Exact dimer ground states of a spin-½ chain with two dimers per cell

Each cell n ∈ ℤ has spins aₙ, bₙ, cₙ and dₙ of length ½ (ħ = 1), in that order. With Tₙ = aₙ + bₙ and Uₙ = cₙ + dₙ,

H = D + λV, D = Σₙ [0.5 Tₙ² + 0.5 Uₙ²], V = Σₙ [cₙ·Tₙ + aₙ·Uₙ + 2 bₙ₊₁·Uₙ].

Singlets on these dimers have energy 0. Bracket the range −λ₋ ≤ λ ≤ λ₊ in which no state is lower.

Bounds are rounded outwards (lower ones down, upper ones up). Percentages come from the printed bounds.

If C is a spin, or a sum of spins, outside a dimer of total spin T, and has length at most ℓ, then −r T²/2 ≤ C·T ≤ ℓ T²/2, with r = 1 for ℓ = ½ and ℓ + 1 otherwise, the triplet being the worst case. H ≥ 0 as long as each dimer's term in D pays for its terms in λV.

For λ > 0, the terms of V, grouped by dimer, obey cₙ·Tₙ ≥ −Tₙ²/2 and (aₙ + bₙ₊₁)·Uₙ + bₙ₊₁·Uₙ ≥ −(2 + 1) Uₙ²/2, so λ₊ ≥ 1/3. H is also the sum of the translates of

(1/3) T₁² + (1/6) T₂² + 0.5 U₁² + λ[c₁·T₁ + a₁·U₁ + 2 b₂·U₁],

which on a₁…b₂ first turns negative at |λ| = 0.4764 for total spin 0, 0.4646 for 1 and 0.9660 for 2 (and no sooner for any other), so λ₊ ≥ 0.464.

Any state with ⟨λV⟩ < 0 wins once |λ| > ⟨D⟩/|⟨V⟩|. Trial states that gained little or nothing are left out. As a product state that repeats every cell, couple a₁ with c₁ to a singlet, so that ⟨a₁·c₁⟩ = −3/4; likewise d₁ with b₂. Per cell this has ⟨D⟩ = 3/2 and ⟨V⟩ = −3, so λ₊ ≤ 1/2. Matrix-product states of bond dimension χ give λ₊ ≤ 1.6193/3.4209 ≤ 0.4734 (χ = 4) and 1.5273/3.2496 ≤ 0.47 (χ = 8). The shares printed above for a₁…b₂ are rounded, so its optimized bound below is higher. Sharing each term among its copies in a cluster, equally or optimally, gives these lower bounds on λ₊:

best cluster tried of each length | equal shares | optimized | short of 0.47 by | time
a₁…b₂ | 0.459 | 0.4647 | 1.1% | 0.03 s
a₁…c₂ | 0.4621 | 0.4659 | 0.87% | 0.03 s
c₁…b₃ | 0.417 | 0.4674 | 0.55% | 0.05 s
c₁…c₃ | 0.437 | 0.4687 | 0.28% | 0.08 s
c₁…d₃ | 0.438 | 0.4692 | 0.17% | 0.2 s
b₁…d₃ | 0.438 | 0.4692 | 0.17% | 0.7 s
c₁…b₄ | 0.437 | 0.4696 | 0.085% | 4 s

So 0.4696 ≤ λ₊ ≤ 0.47. The lower bound comes from the row c₁…b₄, and the upper from the state with χ = 8, by separate certificates that are not printed.

For λ < 0, the terms of −V, grouped by dimer, obey −cₙ·Tₙ ≥ −(1/2) Tₙ²/2 and −(aₙ + bₙ₊₁)·Uₙ − bₙ₊₁·Uₙ ≥ −(1 + 1/2) Uₙ²/2, so λ₋ ≥ 2/3. H is also the sum of the translates of

0.5 T₂² + 0.39 U₁² + 0.11 U₂² + λ[c₂·T₂ + a₂·U₂ + 2 b₂·U₁],

which on c₁…d₂ first turns negative at |λ| = 0.9066 for total spin 0, 0.861996 for 1, 0.9073 for 2 and 1.0000 for 3, so λ₋ ≥ 0.861.

As a product state that repeats every cell, point a₁, b₁, c₁, d₁ up. Per cell this has ⟨D⟩ = 2 and ⟨V⟩ = 2, so λ₋ ≤ 1. The best state of a finite run, with singlets elsewhere, gives λ₋ ≤ 0.9742 on a₁…d₂ (total spin 1), 0.9223 on a₁…b₃ (1) and 0.9150 on a₁…d₃ (1). Matrix-product states give λ₋ ≤ 1.4076/1.5470 ≤ 0.9099 (χ = 4), 1.1870/1.3365 ≤ 0.8882 (χ = 8) and 1.0911/1.2362 ≤ 0.8827 (χ = 16). The shares printed above for c₁…d₂ are rounded, so its optimized bound below is higher. Clusters give these lower bounds on λ₋:

best cluster tried of each length | equal shares | optimized | short of 0.8827 by | time
c₁…d₂ | 0.712 | 0.862 | 2.3% | 0.02 s
b₁…d₂ | 0.712 | 0.862 | 2.3% | 0.03 s
c₁…b₃ | 0.729 | 0.868 | 1.7% | 0.05 s
c₁…c₃ | 0.737 | 0.868 | 1.7% | 0.09 s
a₁…b₃ | 0.828 | 0.872 | 1.2% | 0.2 s
a₁…c₃ | 0.845 | 0.872 | 1.2% | 0.6 s
c₁…b₄ | 0.775 | 0.8745 | 0.93% | 2 s

So 0.8745 ≤ λ₋ ≤ 0.8827. The lower bound comes from the row c₁…b₄, and the upper from the state with χ = 16, by separate certificates that are not printed.